Ground-state bootstrap of a circuit of five Josephson junctions on four islands

Superconducting islands 1, 2, 3 and 4 and the ground, 0, are joined by the junctions 1–0 (area 0.75), 1–4, 2–4, 3–0 and 3–4 (area 0.5). A junction of the default area, 1, has capacitance C and Josephson energy 3, in units of e²/2C. A further capacitance C joins each of 1–2, 2–3 and 3–4. H = 4nᵀc⁻¹n + V, where c is the capacitance matrix in units of C, nⱼ = −i ∂/∂φⱼ counts Cooper pairs, with no cut-off, and
  V = −2.25 cos φ₁ − 3 cos φ₃ − 3 cos(φ₁ − φ₄) − 3 cos(φ₂ − φ₄) − 1.5 cos(φ₃ − φ₄).
Bound the ground energy E₀ on both sides.

Bounds, including derived ones, are rounded outwards (lower ones down, upper ones up). Gaps and growth factors come from the printed numbers.

Here c = [2.75, −1, 0, −1; −1, 3, −1, −1; 0, −1, 3.5, −1.5; −1, −1, −1.5, 3.5], so the charging energy is (160n₁² + 240n₁n₂ + 168n₁n₃ + 232n₁n₄ + 192n₂² + 228n₂n₃ + 276n₂n₄ + 141n₃² + 234n₃n₄ + 181n₄²)/51. The ground state is invariant under (φ₁, φ₂, φ₃, φ₄) → (−φ₁, −φ₂, −φ₃, −φ₄). For an angle θ, write i[H, θ] = 2κm with [θ, m] = i, and V′ = i[m, V]. The stationarity of m sin tθ is the recursion 2κt⟨m cos tθ m⟩ = ⟨V′ sin tθ⟩ − ½κt³⟨cos tθ⟩. For instance, at t = 1:
  θ = φ₁: κ = 160/51, m = n₁ + 0.75n₂ + 0.525n₃ + 0.725n₄, V′ = 2.25 sin φ₁ + 1.575 sin φ₃ + 0.825 sin(φ₁ − φ₄) + 0.075 sin(φ₂ − φ₄) − 0.3 sin(φ₃ − φ₄)
    ⟨m cos θ m⟩ = (4590 − 6400⟨cos φ₁⟩ + 1683⟨cos φ₄⟩ − 4590⟨cos 2φ₁⟩ − 3213⟨cos(φ₁ + φ₃)⟩ + 3213⟨cos(φ₁ − φ₃)⟩ − 1683⟨cos(2φ₁ − φ₄)⟩ − 153⟨cos(φ₁ + φ₂ − φ₄)⟩ + 612⟨cos(φ₁ + φ₃ − φ₄)⟩ − 612⟨cos(φ₁ − φ₃ + φ₄)⟩ + 153⟨cos(φ₁ − φ₂ + φ₄)⟩)/25600
  θ = φ₁ − φ₄: κ = 109/51, m = (44n₁ − 18n₂ − 33n₃ − 65n₄)/109, V′ = (99 sin φ₁ − 99 sin φ₃ + 327 sin(φ₁ − φ₄) + 141 sin(φ₂ − φ₄) + 48 sin(φ₃ − φ₄))/109
    ⟨m cos θ m⟩ = (16677 + 5049⟨cos φ₄⟩ − 11881⟨cos(φ₁ − φ₄)⟩ + 2448⟨cos(φ₁ − φ₃)⟩ + 7191⟨cos(φ₁ − φ₂)⟩ − 5049⟨cos(2φ₁ − φ₄)⟩ + 5049⟨cos(φ₁ + φ₃ − φ₄)⟩ − 5049⟨cos(φ₁ − φ₃ − φ₄)⟩ − 16677⟨cos(2φ₁ − 2φ₄)⟩ − 7191⟨cos(φ₁ + φ₂ − 2φ₄)⟩ − 2448⟨cos(φ₁ + φ₃ − 2φ₄)⟩)/47524

For a real periodic F, H is the local energy ε = (H exp F)/exp F plus a positive form in the operators ∂ⱼ − ∂ⱼF. Take
  F = 0.4 cos φ₁ + 0.5 cos φ₃ + 0.6 cos(φ₁ − φ₄) + 0.6 cos(φ₂ − φ₄) + 0.4 cos(φ₃ − φ₄)
  ∂₁F = −0.4 sin φ₁ − 0.6 sin(φ₁ − φ₄)
  ∂₂F = −0.6 sin(φ₂ − φ₄)
  ∂₃F = −0.5 sin φ₃ − 0.4 sin(φ₃ − φ₄)
  ∂₄F = 0.6 sin(φ₁ − φ₄) + 0.6 sin(φ₂ − φ₄) + 0.4 sin(φ₃ − φ₄)
  ε = (−14909 − 10150 cos φ₁ − 16500 cos φ₃ − 3072 cos φ₄ + 2560 cos 2φ₁ + 3360 cos(φ₁ + φ₃) − 17520 cos(φ₁ − φ₄) − 4896 cos(φ₁ − φ₃) − 3384 cos(φ₁ − φ₂) − 18960 cos(φ₂ − φ₄) − 1920 cos(φ₂ − φ₃) + 3525 cos 2φ₃ − 8260 cos(φ₃ − φ₄) + 2112 cos(2φ₁ − φ₄) + 192 cos(φ₁ + φ₂ − φ₄) − 3004 cos(φ₁ + φ₃ − φ₄) + 1024 cos(φ₁ − φ₃ + φ₄) + 1980 cos(φ₁ − φ₃ − φ₄) − 192 cos(φ₁ − φ₂ + φ₄) − 180 cos(φ₂ + φ₃ − φ₄) + 180 cos(φ₂ − φ₃ − φ₄) + 960 cos(2φ₃ − φ₄) + 3924 cos(2φ₁ − 2φ₄) + 3384 cos(φ₁ + φ₂ − 2φ₄) + 1536 cos(φ₁ + φ₃ − 2φ₄) + 3492 cos(2φ₂ − 2φ₄) + 1920 cos(φ₂ + φ₃ − 2φ₄) + 1408 cos(2φ₃ − 2φ₄))/10200
A sum of squares proves ε ≥ −7.5, so E₀ ≥ −7.5.

At level L, an operator O combines products of up to L of V's exponentials, and of up to L − 1 with one nⱼ. Every state has ⟨O†O⟩ ≥ 0, and the ground state is stationary and has ⟨O†[H, O]⟩ ≥ 0 too. The least and greatest ⟨H⟩ that they allow bound E₀, by exactly checked semidefinite duals. The gap is from the lower bound to the best trial energy, relative to the energy gained from V, −E₀ ≈ 5.90.

L | operators | lower, from ⟨O†O⟩ alone | lower | upper | gap | seconds
1 | 15 | −6.82 | −6.59 | none | 0.12 | 0.1
2 | 99 | −5.995 | −5.937 | −2.86 | 0.0056 | 94

Trial states give E₀ ≤ −3.19 (a product state) and E₀ ≤ −5.904 (all |nⱼ| ≤ 6). With constraints left out at level 2:

restriction | lower | distance from the best trial energy grows by
no exponential multiplies an nⱼ | −6.11 | ×6.2
only multiples of one term's angle | −5.955 | ×1.5
no new operator uses φ₃ − φ₄ | −5.968 | ×1.9

The constraints bound other means too. The last two columns are uncertified.

mean of | certified at level 2, with ⟨H⟩ ≤ the trial energy | an optimum of ⟨O†O⟩ ≥ 0 at level 1 | product state
cos φ₁ | [0.618, 0.659] | 0.68 | 0.68
cos(φ₁ − φ₄) | [0.715, 0.742] | 0.72 | 0.45

With a flux phase of π on junction 3–4 instead, level 2 and a trial state put E₀ in [−4.633, −4.605], higher by at least 1.27. Second-order perturbation theory gives −7.56, which is provably too low. The harmonic approximation min V + ½Σω, with min V ≈ −12.75 and ω ≈ 2.20, 3.34, 4.49, 4.90, gives −5.285, which is provably too high.